Local energies for hard-core bosons on a graph of five sites and five bonds

The bonds ⟨ij⟩ are 1–2, 2–3, 2–4, 2–5, 4–5. N bosons, at most one to a site, have H = Σ [V nᵢnⱼ − t(bᵢ†bⱼ + bⱼ†bᵢ)]. Enclose the lowest eigenvalue E₀ for
  (a) N = 2; t = 2 on 2–4, 2–5 and 3 elsewhere; V = 8
  (b) N = 2; t = 1 on 4–5, 2 on 1–2, 2–3 and 3 elsewhere; V = −1 on 4–5 and 2 elsewhere
  (c) N = 2; t = 1; V = −4

Bounds are rounded outwards (lower ones down, upper ones up). Percentages come from the rounded numbers as printed.

(a) No off-diagonal element is positive, so by Perron–Frobenius some ground state is nonnegative and has every symmetry. Up to the site permutations (1 3) and (4 5), the amplitudes (with their weights) are ψ₁ on 11000 (2), ψ₂ on 10100 (1), ψ₃ on 10010 (4), ψ₄ on 01010 (2), ψ₅ on 00011 (1). The weight w counts the configurations that share an amplitude. H is symmetric for the squared norm Σ wψ², and ⟨H⟩ = Σ wψ(Hψ)/Σ wψ². On the amplitudes, H acts as
  (Hψ)₁ = 8ψ₁ − 3ψ₂ − 4ψ₃
  (Hψ)₂ = −6ψ₁
  (Hψ)₃ = −2ψ₁ − 3ψ₃ − 3ψ₄
  (Hψ)₄ = −6ψ₃ + 5ψ₄ − 2ψ₅
  (Hψ)₅ = −4ψ₄ + 8ψ₅
The row sums are 1, −6, −8, −3, 4, so E₀ ≥ −8 (Gershgorin).

For any positive ψ, the lowest level is a weighted average of the entry-by-entry ratios Hψ/ψ, as the overlap of ψ with that nonnegative ground state shows. So the least ratio is a lower bound (Barta), while ⟨H⟩ is an upper bound. ψ = (2, 2, 5, 3, 1) gives Hψ = (−10, −12, −28, −17, −4), with ratios of about −5, −6, −5.6, −5.67, −4. The least gives E₀ ≥ −6, and ⟨H⟩ = (−40 − 24 − 560 − 102 − 4)/(8 + 4 + 100 + 18 + 1) = −730/131 ≤ −5.5725.

ψ = (6, 7, 15, 9, 3) gives Hψ = (−33, −36, −84, −51, −12), with ratios of about −5.5, −5.14, −5.6, −5.67, −4. The least gives E₀ ≥ −17/3 ≥ −5.6667, and ⟨H⟩ = (−396 − 252 − 5040 − 918 − 36)/(72 + 49 + 900 + 162 + 9) = −3321/596 ≤ −5.5721.

ψ = (35, 38, 90, 54, 16) gives Hψ = (−194, −210, −502, −302, −88), with ratios of about −5.54, −5.53, −5.58, −5.59, −5.5. The least gives E₀ ≥ −151/27 ≥ −5.5926, and ⟨H⟩ = (−13580 − 7980 − 180720 − 32616 − 1408)/(2450 + 1444 + 32400 + 5832 + 256) ≤ −5.5755.

Hence −5.5926 ≤ E₀ ≤ −5.5755, a gap of 0.31% of the trial energy's depth below the best unsymmetrized configuration (at 0). Numerically (uncertified) E₀ ≈ −5.5756, so the lower bound has over 99% of the slack.

(b) Now
  (Hψ)₁ = 2ψ₁ − 2ψ₂ − 6ψ₃
  (Hψ)₂ = −4ψ₁
  (Hψ)₃ = −3ψ₁ − ψ₃ − 2ψ₄
  (Hψ)₄ = −4ψ₃ + ψ₄ − 3ψ₅
  (Hψ)₅ = −6ψ₄ − ψ₅
The row sums are −6, −4, −6, −6, −7, so E₀ ≥ −7.

ψ = (4, 3, 4, 5, 6) gives Hψ = (−22, −16, −26, −29, −36), with ratios of about −5.5, −5.33, −6.5, −5.8, −6. The least gives E₀ ≥ −13/2 = −6.5, and ⟨H⟩ = (−176 − 48 − 416 − 290 − 216)/(32 + 9 + 64 + 50 + 36) = −6.

ψ = (13, 9, 14, 16, 19) gives Hψ = (−76, −52, −85, −97, −115), with ratios of about −5.85, −5.78, −6.07, −6.06, −6.05. The least gives E₀ ≥ −85/14 ≥ −6.0715, and ⟨H⟩ = (−1976 − 468 − 4760 − 3104 − 2185)/(338 + 81 + 784 + 512 + 361) ≤ −6.0178.

ψ = (28, 19, 31, 36, 43) gives Hψ = (−168, −112, −187, −217, −259), with ratios of about −6, −5.89, −6.03, −6.03, −6.02. The least gives E₀ ≥ −187/31 ≥ −6.0323, and ⟨H⟩ = (−9408 − 2128 − 23188 − 15624 − 11137)/(1568 + 361 + 3844 + 2592 + 1849) ≤ −6.0196.

Hence −6.0323 ≤ E₀ ≤ −6.0196, a gap of 0.25% of the trial energy's depth below the best unsymmetrized configuration (at −1). Numerically E₀ ≈ −6.0198, so the lower bound has 98% of the slack.

(c) Now
  (Hψ)₁ = −4ψ₁ − ψ₂ − 2ψ₃
  (Hψ)₂ = −2ψ₁
  (Hψ)₃ = −ψ₁ − ψ₃ − ψ₄
  (Hψ)₄ = −2ψ₃ − 5ψ₄ − ψ₅
  (Hψ)₅ = −2ψ₄ − 4ψ₅
The row sums are −7, −2, −3, −8, −6, so E₀ ≥ −8.

ψ = (2, 1, 2, 6, 5) gives Hψ = (−13, −4, −10, −39, −32), with ratios −6.5, −4, −5, −6.5, −6.4. The least gives E₀ ≥ −13/2 = −6.5, and ⟨H⟩ = (−52 − 4 − 80 − 468 − 160)/(8 + 1 + 16 + 72 + 25) = −382/61 ≤ −6.2622.

ψ = (6, 2, 5, 20, 17) gives Hψ = (−36, −12, −31, −127, −108), with ratios of about −6, −6, −6.2, −6.35, −6.35. The least gives E₀ ≥ −108/17 ≥ −6.3530, and ⟨H⟩ = (−432 − 24 − 620 − 5080 − 1836)/(72 + 4 + 100 + 800 + 289) = −7992/1265 ≤ −6.3177.

ψ = (21, 7, 20, 85, 73) gives Hψ = (−131, −42, −126, −538, −462), with ratios of about −6.24, −6, −6.3, −6.33, −6.33. The least gives E₀ ≥ −538/85 ≥ −6.3295, and ⟨H⟩ = (−5502 − 294 − 10080 − 91460 − 33726)/(882 + 49 + 1600 + 14450 + 5329) ≤ −6.3228.

Hence −6.3295 ≤ E₀ ≤ −6.3228, a gap of 0.29% of the trial energy's depth below the best unsymmetrized configuration (at −4). Numerically E₀ ≈ −6.32316, so the lower bound has 95% of the slack.